Proving Temple's hypothesis for ¹Σ⁺, ³Σ⁺ and ³Π in BHe₂⁷⁺ (line, R = 1.5 bohr)

Two electrons move in the continuum around fixed nuclei: B, He(1) and He(2) lie on a line in that order, with spacing R, where R = 1.5. In atomic units Ĥ = h₁ + h₂ + 1/r₁₂, with h = −∇²/2 − 5/r_B − 2/r_He(1) − 2/r_He(2). Energies omit the nuclear repulsion, 4/1.5 + 10/1.5 + 10/3 ≈ 12.667. The point group is C∞v, of whose rotations about the z axis only multiples of 45° are used to sort the states. In each of the sectors ¹Σ⁺ (totally symmetric), ³Σ⁺ and ³Π (transforming like x), the levels are E₀ ≤ E₁ ≤ …, with each multiplet counted once. How much repulsion must a bound on E₁ keep for Temple's inequality to bound E₀?

Bounds are rounded outwards (lower ones and ρ down, upper ones up). Gaps and widths come from the printed numbers, and the gaps are rounded up.

For a normalized ψ of K symmetrized correlated Gaussians, λ = ⟨Ĥ⟩ is an upper bound and r = (Ĥ − λ)ψ is the residual. If λ < ρ ≤ E₁, then (Ĥ − E₀)(Ĥ − ρ) ≥ 0, which gives Temple's E₀ ≥ λ − ‖r‖²/(ρ − λ). Even with half its kinetic energy, h is certified to stay above −32. So with T the electrons' kinetic energy and any s > 0, Ĥ + c ≥ (T + s)/2 for c = 64 + s/2. Dividing the product by Ĥ + c discounts the residual's short wavelengths, and gives the weighted bound E₀ ≥ λ − μ(ρ + c)/(ρ − λ) for a certified μ ≥ 2⟨r|(T + s)⁻¹|r⟩. Both norms are rounded up far enough to cover the rounding of λ.

The states of h below −1.7 are counted by the eigenvalues above 1 of its Birman–Schwinger kernel. Expanding that in 1950 Sturmians, with a bound on the rest, shows that eigenvalue number 34 is at most 0.989, so there are only 33: 11×σ + 7×π + 3×δ + φ. Gaussian orbitals |i⟩ approximate those, and 5×σ + 2×π more, marked °, allow for correlation. Bounds on their residuals prove h ≥ Σ eᵢ|i⟩⟨i| − 1.7(1 − P), where P projects on all 42. These are the main ones used below, with their radius about the centre of charge, their mean inverse distance from each kind of centre (which shows where they sit) and their e:

orbital | √⟨r²⟩ | ⟨1/r_B⟩ | ⟨1/r_He(1)⟩ | ⟨1/r_He(2)⟩ | e
1σ | 1.05 | 5.01 | 0.67 | 0.33 | −14.541
2σ | 0.852 | 0.86 | 1.98 | 0.61 | −6.755
3σ | 1.71 | 0.67 | 0.85 | 1.55 | −5.187
1π | 1.32 | 1.25 | 0.68 | 0.35 | −5.072
4σ | 1.8 | 1.31 | 0.50 | 0.29 | −4.642
5σ | 1.6 | 0.90 | 1.22 | 1.11 | −4.375
2π | 1.6 | 0.66 | 0.83 | 0.55 | −3.695
6σ | 1.9 | 0.58 | 0.71 | 0.57 | −3.248
3π | 2.4 | 0.55 | 0.53 | 0.46 | −2.762
4π | 2.3 | 0.57 | 0.49 | 0.48 | −2.663
7σ | 2.6 | 0.46 | 0.54 | 0.55 | −2.573
5π | 2.9 | 0.44 | 0.49 | 0.36 | −2.184
8π° | 1.7 | 2.22 | 0.60 | 0.33 | −1.294
16σ° | 1.6 | 3.41 | 1.15 | 0.98 | 0.350

Without repulsion a configuration has its bare energy, the sum of its e. A state with an electron outside P is only known to lie above −14.541 − 1.7 = −16.241, a ceiling on every bound from these orbitals. Bazley's projection restores part of the repulsion: by Cauchy–Schwarz, 1/r₁₂ is at least the operator that is (Q r₁₂ Q)⁻¹ on a set Q of configurations and 0 elsewhere, so that replacement lowers every level. A bound is set either by an eigenvalue of the matrix inside Q or by something left outside. Q starts from the lowest two configurations. Each later step adds the lowest one outside if that holds the bound down, and otherwise the one that gains most at that step. The first few give a certificate: with their bare energies D on a diagonal and a rounded matrix M ≥ Q r₁₂ Q, completing squares in D + M⁻¹ − x leaves as many negative ones as there are eigenvalues below x. That is done with the exact M⁻¹ and shown rounded, without terms under 0.0005, and rounding M and x can leave it a little below the table's row for the same configurations. The conclusions use each table's last row, and not these short certificates. Each table also shows how far below λ the two bounds on E₀ fall with that ρ, rounded up.

¹Σ⁺ has 16·17/2 (σ⊗σ) + 9·10/2 (π⊗π) + 3·4/2 (δ⊗δ) + 1·2/2 (φ⊗φ) = 188 configurations. With K = 128 (11 s), λ = −26.0449766, ‖r‖² = 3.09, s = 20, c = 74 and μ = 1.60×10⁻⁶.

added to Q | its bare energy | ρ set by | ρ | ρ − λ | Temple gap | weighted gap
nothing |  | 1σ 2σ | −21.296 | 4.7489766 | 0.651 | 0.0000178
(1σ)² | −14.541 − 14.541 = −29.082 | 1σ 2σ | −21.296 | 4.7489766 | 0.651 | 0.0000178
1σ 2σ | −14.541 − 6.755 = −21.296 | Q's matrix | −20.599 | 5.4459766 | 0.568 | 0.0000157
1σ 3σ | −14.541 − 5.187 = −19.728 | Q's matrix | −20.573 | 5.4719766 | 0.565 | 0.0000157
1σ 5σ | −14.541 − 4.375 = −18.916 | Q's matrix | −20.560 | 5.4849766 | 0.564 | 0.0000156
1σ 6σ | −14.541 − 3.248 = −17.789 | Q's matrix | −20.553 | 5.4919766 | 0.563 | 0.0000156
1σ 16σ° | −14.541 + 0.350 = −14.191 | Q's matrix | −20.549 | 5.4959766 | 0.563 | 0.0000156
all 188 |  | Q's matrix | −20.518 | 5.5269766 | 0.560 | 0.0000155

Dropping the repulsion already gives ρ > λ. For the first three, with x = −20.573:

rows of M | rows of M⁻¹, to four decimals | diagonal of D + M⁻¹ − x
0.438  −0.059  −0.045 | 2.3050  0.1129  0.0652 | −6.2040
−0.059  1.444  −0.415 | 0.1129  0.7357  0.1343 | 0.0127
−0.045  −0.415  2.311 | 0.0652  0.1343  0.4581 | 1.3031

The quadratic form is about −6.204(v₁ − 0.018v₂ − 0.011v₃)² + 1.304(v₃ + 0.104v₂)² + 0.0007v₂². Outside Q nothing is below 1σ 4σ at −19.183, so E₁ ≥ −20.573.

³Σ⁺ has 16·15/2 (σ⊗σ) + 9·8/2 (π⊗π) + 3·2/2 (δ⊗δ) = 159 configurations. With K = 256 (39 s), λ = −20.505387, ‖r‖² = 2.31, s = 20, c = 74 and μ = 7.94×10⁻⁶.

added to Q | its bare energy | ρ set by | ρ | ρ − λ | Temple gap | weighted gap
nothing |  | 1σ 3σ | −19.728 | 0.777387 | 2.98 | 0.000555
1σ 2σ | −14.541 − 6.755 = −21.296 | 1σ 3σ | −19.728 | 0.777387 | 2.98 | 0.000555
1σ 3σ | −14.541 − 5.187 = −19.728 | Q's matrix | −19.266 | 1.239387 | 1.87 | 0.000351
1σ 5σ | −14.541 − 4.375 = −18.916 | Q's matrix | −19.234 | 1.271387 | 1.82 | 0.000343
1σ 6σ | −14.541 − 3.248 = −17.789 | Q's matrix | −19.231 | 1.274387 | 1.82 | 0.000342
1σ 7σ | −14.541 − 2.573 = −17.114 | Q's matrix | −19.229 | 1.276387 | 1.81 | 0.000341
1σ 16σ° | −14.541 + 0.350 = −14.191 | Q's matrix | −19.228 | 1.277387 | 1.81 | 0.000341
all 159 |  | Q's matrix | −19.215 | 1.290387 | 1.80 | 0.000338

Dropping the repulsion already gives ρ > λ. For the first three, with x = −19.236:

rows of M | rows of M⁻¹, to four decimals | diagonal of D + M⁻¹ − x
1.461  −0.399  −0.105 | 0.7369  0.1634  0.1094 | −1.3231
−0.399  2.327  −0.787 | 0.1634  0.5367  0.2336 | 0.0447
−0.105  −0.787  1.882 | 0.1094  0.2336  0.6351 | 0.9551

The quadratic form is about −1.323(v₁ − 0.123v₂ − 0.083v₃)² + 0.964(v₃ + 0.256v₂)² + 0.0016v₂². Outside Q nothing is below 1σ 4σ at −19.183, so E₁ ≥ −19.236, against the table's −19.234.

³Π has 16·9 (σ⊗π) + 9·3 (π⊗δ) + 3·1 (δ⊗φ) = 174 configurations. With K = 256 (63 s), λ = −18.52511, ‖r‖² = 3.21, s = 20, c = 74 and μ = 2.17×10⁻⁵. This ψ also reaches ³Φ, which Bazley's bound puts above −16.241.

added to Q | its bare energy | ρ set by | ρ | ρ − λ | Temple gap | weighted gap
nothing |  | 1σ 2π | −18.236 | 0.28911 | 11.2 | 0.00419
1σ 1π | −14.541 − 5.072 = −19.613 | 1σ 2π | −18.236 | 0.28911 | 11.2 | 0.00419
1σ 2π | −14.541 − 3.695 = −18.236 | Q's matrix | −17.689 | 0.83611 | 3.84 | 0.00147
1σ 4π | −14.541 − 2.663 = −17.204 | Q's matrix | −17.677 | 0.84811 | 3.79 | 0.00145
1σ 8π° | −14.541 − 1.294 = −15.835 | Q's matrix | −17.669 | 0.85611 | 3.75 | 0.00143
1σ 5π | −14.541 − 2.184 = −16.725 | Q's matrix | −17.660 | 0.86511 | 3.72 | 0.00142
1σ 3π | −14.541 − 2.762 = −17.303 | Q's matrix | −17.654 | 0.87111 | 3.69 | 0.00141
all 174 |  | Q's matrix | −17.634 | 0.89111 | 3.61 | 0.00138

Dropping the repulsion already gives ρ > λ. For the first three, with x = −17.678:

rows of M | rows of M⁻¹, to four decimals | diagonal of D + M⁻¹ − x
1.074  −0.253  −0.210 | 0.9860  0.1459  0.1049 | −0.9490
−0.253  1.943  −0.325 | 0.1459  0.5481  0.0861 | −0.0099
−0.210  −0.325  2.426 | 0.1049  0.0861  0.4328 | 0.9068

The quadratic form is about −0.949(v₁ − 0.154v₂ − 0.111v₃)² + 0.918(v₃ + 0.111v₂)² + 0.0011v₂². Outside Q nothing is below 1σ 3π at −17.303, so E₁ ≥ −17.678, against the table's −17.677.

Below, E₀ is enclosed by λ and the smallest gap. Separate Ritz calculations bound E₁ from above. The width of E₀'s enclosure is given relative to the ionization energy (the ion's ground energy, from a separate trial function, less this level's upper bound: −14.505 + 26.044 = 11.539 for ¹Σ⁺, −14.505 + 20.505 = 6.000 for ³Σ⁺, −14.505 + 18.525 = 4.020 for ³Π).

sector | leading configurations of E₀ → E₁ (uncertified) | E₀ | width | E₁ | E₁ − E₀
¹Σ⁺ | (1σ)² (98%) → 1σ 2σ (96%) | [−26.0449921, −26.0449766] | 0.00013% | [−20.518, −20.463] | [5.526, 5.582]
³Σ⁺ | 1σ 2σ (98%) → 1σ 3σ (91%) | [−20.505725, −20.505387] | 0.0056% | [−19.215, −19.139] | [1.290, 1.367]
³Π | 1σ 1π (95%) → 1σ 2π (91%) | [−18.52649, −18.52511] | 0.034% | [−17.634, −17.578] | [0.891, 0.949]

The second Ritz value of ψ's Gaussians, −20.394 in ¹Σ⁺, is above E₁ and would be a false ρ. The lowest triplet is ³Σ⁺, as the same methods give ³Π ≥ −18.52649, ³Δ ≥ −16.997 and at least −16.241 in every other sector.